Closing an energy window from both sides: 8 electrons in 6 orbitals of sulfine with its C–S–O angle at 125°

Sulfine (CH₂OS, SMILES C=S=O), with its C–S–O angle set to 125°. It lies in the xy plane. Bond lengths in Å: C–S 1.63; S–O 1.46. We keep 8 electrons in 6 localized RHF/6-31G orbitals, and freeze the other 24. Filled in the mean field: 1 = σ(C–S), 2 = p(O), 3 = pz(O), 4 = πz(C–S). Empty: 5 = πz*(C–S–O), 6 = σ*(C–S).

H = Σ h_pq E_pq + ½ Σ (pq|rs)(E_pq E_rs − δ_qr E_ps), where E_pq = a_p†a_q + b_p†b_q, and a and b annihilate up and down electrons. Our bounds are for this finite model, defined by these rounded integrals, with h_pq = h_qp, (pq|rs) = (qp|rs) = (rs|pq) and all others zero. Repulsion integrals under 5 were replaced by their mean field. All energies are in millihartree.
h11 = −3512, h22 = −3454, h33 = −3381, h44 = −2749, h55 = −2621, h66 = −2530, h12 = −64, h16 = 100, h26 = −115, h34 = −179, h35 = −273, h45 = 147
(11|11) = 661, (11|22) = 264, (11|33) = 273, (11|44) = 449, (11|55) = 426, (11|66) = 552, (22|22) = 728, (22|33) = 617, (22|44) = 250, (22|55) = 310, (22|66) = 299, (33|33) = 641, (33|44) = 265, (33|55) = 329, (33|66) = 300, (44|44) = 404, (44|55) = 391, (44|66) = 414, (55|55) = 410, (55|66) = 416, (66|66) = 513
(12|12) = 5, (14|14) = 48, (15|15) = 18, (16|16) = 123, (23|23) = 32, (25|25) = 6, (26|26) = 31, (34|34) = 19, (35|35) = 85, (36|36) = 5, (45|45) = 115, (46|46) = 21, (56|56) = 26
(11|12) = −19, (11|16) = 36, (11|26) = −45, (11|34) = −13, (11|35) = −59, (11|45) = 25, (22|12) = 16, (22|16) = −41, (22|26) = 98, (22|34) = 33, (22|35) = 150, (22|45) = −47, (33|12) = 13, (33|16) = −34, (33|26) = 74, (33|34) = 31, (33|35) = 153, (33|45) = −42, (44|12) = −6, (44|16) = 7, (44|26) = −28, (44|35) = −50, (55|12) = −8, (55|16) = 28, (55|26) = −14, (55|34) = −8, (55|35) = −25, (55|45) = 26, (66|12) = −13, (66|16) = 38, (66|26) = −33, (66|34) = −8, (66|35) = −42, (66|45) = 21
(12|16) = −21, (12|34) = 7, (12|35) = 8, (12|45) = −17, (13|15) = −6, (13|46) = −6, (14|15) = 5, (14|25) = −6, (14|36) = −9, (14|56) = 32, (15|46) = 18, (15|56) = 6, (16|26) = −14, (16|34) = −34, (16|35) = −24, (16|45) = 90, (23|25) = 12, (23|36) = 6, (23|56) = 6, (26|34) = 6, (26|35) = 42, (26|45) = −11, (34|35) = 15, (34|45) = −43, (35|45) = −27, (36|56) = −7

We want a narrow window on the energy E of the lowest singlet. Is the lower bound or the trial state more at fault? The variational 2-RDM (two-electron reduced density matrix) lower bound, or bootstrap, is a semidefinite program. Its unknowns are the one- and two-body moments (expectation values), and it minimizes ⟨H⟩ under conditions that the true state meets. The moments that it finds, the minimizer, need not be those of any state. They can be taken real, and averaged over spin rotations and the changes of orbitals' signs that leave H unchanged. We start with the sum rules ⟨N⟩ = 8, ⟨E_pq N⟩ = 8⟨E_pq⟩ and ⟨S²⟩ = 0, and with ⟨O†O⟩ ≥ 0 for every O that removes two electrons (the P condition), adds two (Q) or moves one (G). At each step we try further conditions, going on to larger ones, up to a limit, if none gains much. We shortlist them by their results, and from that list keep the cheapest that gains at least half as much as the best. We then try some larger trial states, and take the smallest that would gain more than that condition did. As if full CI were out of reach, we allow at most 89 coefficients.

For orbital 1, say, α1 = a1†a1, β1 = b1†b1, α1′ = 1 − α1, n1 = E11, m1 = 2 − n1, S1 is its spin, and z1, s1 and d1 project on zero, single and double occupation. A configuration lists the number of electrons in each orbital. The upper bound comes from a cheap configuration-interaction (CI) trial state, here CI in the configurations 222200, 222020, 122111, 022202 and 220220, at −15541.514. Its main configurations, with their weights rounded down, are 222200 95.7%, 222020 2.5%, 122111 0.83%, 220220 0.58%, 022202 0.31%. We start from the minimizer's likeliest configuration, and add others, now and later, in order of their gains in perturbation theory. Numbers are computed in floating point unless they are called proved. Proved bounds are rounded outwards. Unproved energies and gains can be off by 1 in their last digit, as we round them so that they add up. Working uses the printed numbers, an expectation value given without working uses the unrounded moments, and a 0 may be a small number rounded.

Step 1. P, Q and G give −15562.250, which leaves a gap of 20.736. We show a few of the moments, rounded, in units of 10⁻⁴. We mostly pick ones that differ a lot from the trial state's, or that a test below depends on.
moment | meaning | trial state | minimizer
m3 | holes in pz(O) | 117 | 518
n5 | electrons in πz*(C–S–O) | 711 | 1449
z1 | σ(C–S) empty | 31 | 43
m1n6 | holes in σ(C–S) times electrons in σ*(C–S) | 209 | 275
S1·S5 | spin correlation of σ(C–S) and πz*(C–S–O) | 20 | 33
E43 | an electron from pz(O) to πz(C–S) | 0 | 576
E62E53 | electrons from p(O) to σ*(C–S) and from pz(O) to πz*(C–S–O) | 0 | −1259
Against the trial state, the minimizer changes the terms of H that move no electrons by +34.65. Among the others, it saves most on moving an electron from pz(O) to πz(C–S) (−12.33), then two electrons from p(O) and pz(O) to πz*(C–S–O) and σ*(C–S) (−10.58), then two electrons from pz(O) and πz(C–S) to πz*(C–S–O) (−9.66).

Erdahl's T1 condition is ⟨O†O + OO†⟩ ≥ 0 for any sum O of products of three annihilators. The three-body terms cancel. T2 is like T1, but for products of a creator followed by two annihilators. The negative eigenvalues of the whole T1 matrix, over spin orbitals, add up to −151 in those units, with most weight on products of the orbitals 456 (18%), 166 (10%), 155 (10%) and 355 (9%). Those of T2 add up to −1971, led by 5†46 (6%), 4†15 (5%), 4†45 (4%) and 5†16 (4%).

To find the numbered tests, we scan thousands of simple inequalities at the minimizer, and pick a few that it breaks, favouring short ones with a large estimated gain.

(1) The spin of πz*(C–S–O) can couple to σ(C–S) only while that holds one electron, and S1·S5 is −¾ in a singlet and ¼ in a triplet. So S1·S5 ≤ ¼ s1.
⟨¼ s1 − S1·S5⟩ = ¼(87) − 33 = −11.25, which is impossible. The trial state gives 1.3.

(2) X = n6 − m1, the electrons in σ(C–S) and σ*(C–S) less 2, takes integer values, so X² ≥ X.
⟨X⟩ = ⟨n6 − m1⟩ = 251 − 173 = 78
⟨X²⟩ = ⟨m1 + n6 + 2 z1 + 2 d6 − 2 m1n6⟩ = 173 + 251 + 2(43) + 2(54) − 2(275) = 68
⟨½X(X − 1)⟩ = ½(68) − ½(78) = −5, which is impossible. The trial state gives 0.

T2′ extends T2 by letting each of its two squares add its own single annihilators, on any of the same orbitals, to O. Braces limit O to some orbitals. Three sets in braces give the orbitals for each of O's three factors. We can ask that a few orbitals have a positive reduced density matrix, with only the electron numbers and spins that the other orbitals can complete. Its higher moments are new unknowns, shared with any other condition on those orbitals.
A condition's cost is its number of Lagrange multipliers: one for an equation or inequality, and r(r + 1)/2 for each spin block with r rows, which makes 2034 for P, Q and G. Its least eigenvalue is that of its matrix at the current minimizer, in the moments' units, with a row for each distinct product of operators. Its gain is the rise in the bound when we add it and solve again. A density matrix has a row for each allowed state. Higher moments are chosen to make the least eigenvalue as large as possible, even where kept conditions share them.
To search for good orbitals for a type of condition, we estimate the gains of many choices, solve with up to three of the most promising, and list the best. Other candidates may just take the orbitals of a numbered test. In all we solve with 12 conditions, and list 7.
condition | cost | least eigenvalue | gain
(1) alone | 1 | – | 0.028
(2) alone | 1 | – | 0.021
density matrix of {1,6} | 15 | −0.69 | 0.021
T2 on {1,4}†{1}{5,6} | 46 | −9.1 | 0.169
T2′ on {1,5} | 81 | −15 | 0.013
density matrix of {1,4,6} | 91 | −0.82 | 0.296
density matrices of {1,3,5}, {1,4,6} and {3,4,6} | 273 | −2.2 | 0.370
We keep the density matrix of {1,4,6}, and the gap falls to 20.440.

We can also lower the upper bound. The trial state has 6 coefficients, one for each spin-adapted configuration, and we try some with more.
trial state | coefficients | fall in energy
CI with a fixed number of electrons in each group of orbitals (2 in {1,6}, 2 in {2}, 2 in {3}, 2 in {4,5}) | 10 | −5.204
the same CI with 221120, 211211, 121211, 022022, 202202, 212111, 222002 and 112202 added | 17 | 14.960
CISD (up to two electrons moved from 222200) | 45 | 15.664
multireference CISD (up to two electrons moved from 222200 or 222020) | 66 | 16.804
We move to the same CI with 221120, 211211, 121211, 022022, 202202, 212111, 222002 and 112202 added, at −15556.474, and the gap falls to 5.480.

Step 2.
moment | meaning | trial state | minimizer
m3 | holes in pz(O) | 322 | 509
n5 | electrons in πz*(C–S–O) | 1198 | 1425
z1 | σ(C–S) empty | 33 | 44
n5n6 | electrons in πz*(C–S–O) times electrons in σ*(C–S) | 121 | 264
E53 | an electron from pz(O) to πz*(C–S–O) | 0 | −675

The negative eigenvalues of T1 add up to −157, led by 456 (15%), 455 (12%), 155 (12%) and 266 (10%). Those of T2 add up to −1923, led by 5†46 (6%), 4†45 (5%), 4†15 (4%) and 5†16 (4%).

(3) W = S1·S6 − S1·S5 vanishes unless σ(C–S) has an unpaired electron. If only orbital 6 has one too, W ≥ −¾, and if only 5 has, W ≥ −¼. If both have, W is 0 in the quartet and ±½√3 in the doublets. So, rounding down, W ≥ −⅞ s1.
⟨⅞ s1 + S1·S6 − S1·S5⟩ = ⅞(86) + (−54) − 30 = −8.75, which is impossible. The trial state gives 6.1.

(4) An odd number of electrons in σ(C–S), p(O), πz*(C–S–O) and σ*(C–S) leaves a net spin. With Y = m1 + m2 + n5 − n6 − 1 and T = S1 + S2 + S5 + S6, Y + 2Tz is odd, so its square is at least 1, and averaging over rotations gives 3Y² + 4T² ≥ 3.
⟨Y²⟩ = ⟨1 − m1 − m2 − n5 + 3 n6 + 2 z1 + 2 z2 + 2 d5 + 2 d6 + 2 m1m2 + 2 m1n5 − 2 m1n6 + 2 m2n5 − 2 m2n6 − 2 n5n6⟩ = 10000 − 175 − 80 − 1425 + 3(251) + 2(44) + 2(5) + 2(628) + 2(53) + 2(14) + 2(169) − 2(264) + 2(81) − 2(103) − 2(264) = 9799
⟨T²⟩ = ⟨¾ s1 + ¾ s2 + ¾ s5 + ¾ s6 + 2 S1·S2 + 2 S1·S5 + 2 S1·S6 + 2 S2·S5 + 2 S2·S6 + 2 S5·S6⟩ = ¾(86) + ¾(69) + ¾(169) + ¾(146) + 2(−4) + 2(30) + 2(−54) + 2(−9) + 2(−41) + 2(−48) = 100.5
⟨3Y² + 4T² − 3⟩ = 3(9799) + 4(100.5) − 30000 = −201, which is impossible. The trial state gives 57. Mixing in 201/258 ≈ 78% of the trial state would repair it, so alone it can close at most that much of the gap.

We solve with 21 conditions, and list 9. From a long list like this one we also drop some at random, but never the best of all.
condition | cost | least eigenvalue | gain
(4) alone | 1 | – | 0.039
density matrix of {1,5,6} | 91 | −1.5 | 0.111
density matrices of {1,3,5}, {1,4,6} and {3,4,6} | 273 | −1.3 | 0.074
density matrices of {1,3,5}, {1,5,6} and {3,4,6} | 273 | −1.6 | 0.123
T2 on {1,3,4}†{1,4}{5,6} | 378 | −17 | 0.168
T1 on {1,2,4,5,6} | 875 | −13 | 0.138
T2′ on {1,2,3,4}†{4,5,6}{4,5,6} | 1254 | −19 | 0.441
T1 on {1,4}{1,2,3,5,6}{2,3,4,5,6} | 1411 | −20 | 0.426
T2 on {1,3,4}†{5,6}{1,2,3,4} | 1476 | −23 | 0.312
We keep T2′ on {1,2,3,4}†{4,5,6}{4,5,6}, and the gap falls to 5.039.

trial state | coefficients | fall in energy
the same CI with 221210 and 210221 added | 19 | 1.930
the same CI with 221210, 210221, 212201 and 021122 added | 21 | 2.334
multireference CISD (up to two electrons moved from 222200 or 222020) | 66 | 1.844
CI with at most two singly occupied orbitals | 75 | −13.232
We move to the same CI with 221210 and 210221 added, at −15558.404, and the gap falls to 3.109.

Step 3. The unit is now 10⁻⁵.
moment | meaning | trial state | minimizer
n5 | electrons in πz*(C–S–O) | 13089 | 14322
m1n6 | holes in σ(C–S) times electrons in σ*(C–S) | 2175 | 2583
m2n6 | holes in p(O) times electrons in σ*(C–S) | 483 | 1075
n5n6 | electrons in πz*(C–S–O) times electrons in σ*(C–S) | 1357 | 2459
E53 | an electron from pz(O) to πz*(C–S–O) | −6485 | −6778
Against the trial state, the minimizer changes the terms of H that move no electrons by +7.96. Among the others, it saves most on moving an electron from pz(O) to πz*(C–S–O) (−1.86), then a pair from σ(C–S) to σ*(C–S) (−1.49), then two electrons from p(O) and pz(O) to πz*(C–S–O) and σ*(C–S) (−1.46).

The negative eigenvalues of T1 add up to −928, led by 456 (19%), 266 (18%), 166 (13%) and 455 (10%). Those of T2 add up to −13700, led by 5†16 (5%), 4†45 (5%), 5†46 (4%) and 5†45 (3%).

(5) This tests the amplitude for moving two electrons from πz(C–S) and πz*(C–S–O) to σ(C–S) and σ*(C–S) with the T2 operators u = b4†a1a6, v = b2†a2a5 and w = b6†a5a6, writing (u,v) for ⟨u†v + vu†⟩.
(u,u) = ⟨α1β4′α6 + α1′β4α6′⟩ = ⟨½ m1 − ¼ m1m4 − ¼ m1n6 + ¼ m4n6 + ⅓ S1·S4 + ⅓ S1·S6 + ⅓ S4·S6⟩ = ½(1731) − ¼(1019) − ¼(2583) + ¼(1151) + ⅓(−303) + ⅓(−534) + ⅓(193) ≈ 38
(v,v) = ⟨α2β2′α5 + α2′β2α5′⟩ = ⟨½ m2 − z2 + ⅔ S2·S5⟩ = ½(811) − 50 + ⅔(−100) ≈ 289
(w,w) = ⟨α5α6β6′ + α5′α6′β6⟩ = ⟨½ n6 − d6 + ⅔ S5·S6⟩ = ½(2386) − 498 + ⅔(−420) = 415
(u,v) = 0
(u,w) = ⟨−a1†b6†b4a5⟩ = ⟨−⅙ E14E65 − ⅓ E64E15⟩ = −⅙(−442) − ⅓(−196) = 139
(v,w) = ⟨a2†b6†b2a6⟩ = ⟨−⅔ S2·S6⟩ = −⅔(−401) ≈ 267
For O = 2u + v − w, (O,O) = 4(38) + 289 + 415 + 4(0) − 4(139) − 2(267) = −234, which is impossible. The trial state gives 155.

(6) X = m1 + m2 − n6, or 4 less the electrons in σ(C–S), p(O) and σ*(C–S), takes integer values, so X² ≥ X.
⟨X⟩ = ⟨m1 + m2 − n6⟩ = 1731 + 811 − 2386 = 156
⟨X²⟩ = ⟨m1 + m2 + n6 + 2 z1 + 2 z2 + 2 d6 + 2 m1m2 − 2 m1n6 − 2 m2n6⟩ = 1731 + 811 + 2386 + 2(402) + 2(50) + 2(498) + 2(266) − 2(2583) − 2(1075) = 44
⟨½X(X − 1)⟩ = ½(44) − ½(156) = −56, which is impossible. The trial state gives 71.

We solve with 12 conditions, and list 7.
condition | cost | least eigenvalue | gain
(5) with any coefficients | 6 | −42 | 0.048
density matrix of {1,2,6} | 91 | −10 | 0.050
T2 on {3,4,5} | 423 | −7.2 | 0.001
density matrix of {1,4,5,6} | 507 | −21 | 0.614
T2′ on {3,4,6} | 606 | −23 | 0.002
density matrices of {1,2,4,6} and {1,4,5,6} | 1014 | −21 | 0.673
T1 on {1,4}{1,2,3,5,6}{2,3,4,5,6} | 1411 | −167 | 0.258
We keep the density matrix of {1,4,5,6}, and the gap falls to 2.495.

trial state | coefficients | fall in energy
the same CI with 021122 and 211121 added | 22 | 0.532
the same CI with 021122, 211121, 121121 and 201212 added | 25 | 0.829
the same CI with 021122, 211121, 121121, 201212, 212201, 020222, 022220 and 212021 added | 29 | 1.309
CISDT (up to three electrons moved from 222200) | 85 | 0.434
We move to the same CI with 021122, 211121, 121121 and 201212 added, at −15559.233, and the gap falls to 1.666.

Step 4. The unit is now 10⁻⁴.
moment | meaning | trial state | minimizer
d6 | σ*(C–S) doubly occupied | 41 | 51
m2 | holes in p(O) | 52 | 72
n6 | electrons in σ*(C–S) | 211 | 240
S2·S6 | spin correlation of p(O) and σ*(C–S) | −34 | −45
E53 | an electron from pz(O) to πz*(C–S–O) | −687 | −675

The negative eigenvalues of T1 add up to −67, led by 356 (18%), 456 (18%), 256 (17%) and 156 (16%). Those of T2 add up to −371, led by 6†56 (5%), 5†45 (4%), 4†45 (4%) and 4†35 (4%).

(7) This tests the amplitude for moving two electrons from σ(C–S) and πz*(C–S–O) to πz(C–S) and σ*(C–S) with the T2 operators u = b6†a1a6, v = b2†a1a2 and w = b5†a4a6.
(u,u) = ⟨α1α6β6′ + α1′α6′β6⟩ = ⟨½ n6 − d6 + ⅔ S1·S6⟩ = 33
(v,v) = ⟨α1α2β2′ + α1′α2′β2⟩ = ⟨½ m2 − z2 + ⅔ S1·S2⟩ = 31
(w,w) = ⟨α4β5′α6 + α4′β5α6′⟩ = ⟨½ n6 + ¼ m4n5 − ¼ m4n6 − ¼ n5n6 + ⅓ S4·S5 + ⅓ S4·S6 + ⅓ S5·S6⟩ = 450
(u,v) = ⟨−a2†b6†b2a6⟩ = ⟨⅔ S2·S6⟩ = −30
(u,w) = ⟨−a4†b6†b5a1⟩ = ⟨−⅓ E41E65 − ⅙ E61E45⟩ = 56
(v,w) = 0
For O = 16u + 15v − 2w, (O,O) = 256(33) + 225(31) + 4(450) + 480(−30) − 64(56) − 60(0) = −761, which is impossible. The trial state gives 812.

Doublet or quartet limits O to that spin.
We solve with 15 conditions, and list 9.
condition | cost | least eigenvalue | gain
(7) with any coefficients | 6 | −1.4 | 0.010
density matrices of {1,2,3}, {1,2,4} and {3,4,5} | 273 | −0.08 | 0.046
density matrix of {1,3,4,5} | 507 | −0.20 | 0.098
T2′ on {3,4,5} | 606 | −0.60 | 0.004
density matrices of {1,2,4,6} and {1,4,5,6} | 1014 | −0.26 | 0.059
density matrices of {1,3,4,5} and {3,4,5,6} | 1014 | −0.27 | 0.135
T2 on {1,3,4,5} | 2380 | −2.4 | 0.028
quartet T2 on {1,2,3,4,6}†{1,3,4,5,6}{2,3,4,5,6} | 2850 | −3.7 | 0.105
T2′ on {1,2,3,4,5,6}†{1,3,4,5,6}{1,3,4,5,6} | 15033 | −17 | 0.561
The last addition has cut the gain of the density matrices of {1,2,4,6} and {1,4,5,6} from 0.673 to 0.059. We keep T2′ on {1,2,3,4,5,6}†{1,3,4,5,6}{1,3,4,5,6}, and the gap falls to 1.105.

trial state | coefficients | fall in energy
the same CI with 020222 and 212201 added | 27 | 0.293
the same CI with 020222, 212201, 022220 and 120221 added | 29 | 0.451
the same CI with 020222, 212201, 022220, 120221, 111122, 212021, 021212 and 112022 added | 34 | 0.742
multireference CISD (up to two electrons moved from 222200, 222020 or 221120) | 83 | 0.479
We move to the same CI with 020222, 212201, 022220, 120221, 111122, 212021, 021212 and 112022 added, at −15559.975, and the gap falls to 0.363.

We stop here, as the conditions have grown too costly.

These four additions cost 16885. Leaving out each addition in turn would lose 0.000, 0.000, 0.000 and 0.561. So T2′ on {1,2,3,4}†{4,5,6}{4,5,6}, for one, could now be dropped. For comparison, with the last trial state, P, Q and G would leave 1.415 with all of T1 at a cost of 2695, or 0.214 with all of T2′ at a cost of 30201.

For the conditions that we kept, the Lagrange multipliers write H as a constant plus terms with nonnegative expectation values (a sum-of-squares certificate, too long to print). Rounding them and the trial state, checking in exact arithmetic and rounding the result outwards proves −15560.339 ≤ E ≤ −15559.974.
Evaluating the certificate in the trial state shows where the remaining gap is, rounded so as to add up: 0.066 in Q, 0.129 in G and 0.168 in T2′ on {1,2,3,4,5,6}†{1,3,4,5,6}{1,3,4,5,6}. The other conditions have under 0.001 each. Full CI, which is affordable here, gives −15560.136, so 0.161 of the gap is the trial state's own error.